Ground state of 32 particles with the Yukawa repulsion exp(−0.5r)/r in a 3D harmonic trap

32 identical classical particles move in 3 dimensions, each with the energy U = ρ²/2 at distance ρ from the centre. Each of the 496 pairs adds v = exp(−0.5r)/r, with r the straight-line distance. Enclose the lowest energy E₀ over all configurations.

Bounds are rounded outwards (lower ones down, upper ones up). Gaps come from the printed bounds.

The tangent in r² at r = 2.7 gives v ≥ 0.20883 − 0.015476r² (rounded outwards). As Σ_pairs r² ≤ 32 Σρ², each particle is left with U − 0.495232ρ² ≥ 0, and E₀ ≥ 103.5.

The best of 600 numerical descents (point group T), with its particles grouped by ρ, and with distances and energies from the unrounded positions:
particles | ρ | nearest r | ΣU | Σv within
4 | 0.85 | 1.389 | 1.446 | 2.158
28 | 2.08 to 2.19 | 1.36 to 1.47 | 64.567 | 43.566
Pairs between rows add 18.282. The total, verified and rounded up, gives E₀ ≤ 130.02.

Let K(x, x′) = Σ_m K_m(ρ, ρ′) P_m(cos γ), with Legendre polynomials of the angle γ at the centre. If each K_m is a positive semidefinite form in a few functions of ρ, then Σ_ij K, with i = j included, is a sum of squares. Subtracting it and sharing the one-body terms among the pairs gives E₀ ≥ 496 min [v − 2K(x, x′) + W(x) + W(x′)] with W = [U − K(x, x)]/31. With functions adapted to the trial configuration above, a semidefinite program picks K at sampled positions, and the minimum is then bounded rigorously on small cells, and far out by the growth of U. Its dual, the relaxed optimum, is a pair distribution that no configuration need have. The table gives its (uncertified) particle count and mean ρ in zones cut midway between the rows above. Gaps are relative to 32a|v′(a)| = 19.8, with a = 1.37 the median nearest distance.
functions for m = 0, 1, … | relaxed optimum | lower bound | gap | seconds
3 1 1 1 | 2.63 at 1, 29.37 at 1.89 | 116.1 | 70% | 6.3
4 3 2 2 1 1 | 2.1 at 0.4, 29.9 at 2.07 | 127.99 | 10% | 6.7
5 3 3 2 2 2 1 1 | 4.55 at 0.93, 27.45 at 2.16 | 129.51 | 2.6% | 8.0
6 4 4 3 3 2 2 2 1 1 1 | 4.72 at 0.93, 27.28 at 2.16 | 129.87 | 0.76% | 11
7 5 5 4 4 3 3 3 2 2 2 1 1 | 4.68 at 0.92, 27.32 at 2.16 | 129.88 | 0.71% | 9.6

A harmonic costs nothing on a thin shell where its own sum vanishes. On the trial's largest row, the unrounded angles give Σ_ij P_m(cos γ) = 0, 0, 0.17, 0.21, 0, 0.27, 0.14, 0.07, 124.39, 84.85, 12.73, 6.99 for m = 1 to 12. Of the best kernel's gap of 0.14 (with shares from unrounded values), 14% is the trial's Σ_ij K, led by m = 0 (5%) and m = 6 (4%). Passing from sampled positions to whole cells loses 16%, and the rest is pairs above the minimum.

The number n of particles with ρ < 1.4375 is 4 in the trial and 4.68 in the best kernel's relaxed optimum. Once n is fixed, pairs with two, one or no particles there can have separate minima. For n = 4 a new kernel gives 6 × 0.25582 + 112 × 0.26118 + 378 × 0.26223 ≥ 129.91. One more kernel is made for n = 0 to 3 together and one for n = 5 to 32 together (31 s in all), and each n takes the best bound from any kernel, the earlier ones included:
n | E, at least
0 to 1 | 130.15
2 | 130.08
3 | 129.98
4 | 129.91
5 | 129.89
6 | 129.91
7 | 129.93
8 | 129.95
9 | 129.97
10 | 130.00
11 to 32 | 130.03
Bounds above 130.02 rule out all but n = 3 to 10 for a ground state. In all, 129.89 ≤ E₀ ≤ 130.02, a gap of 0.66% against the tangent's 134%.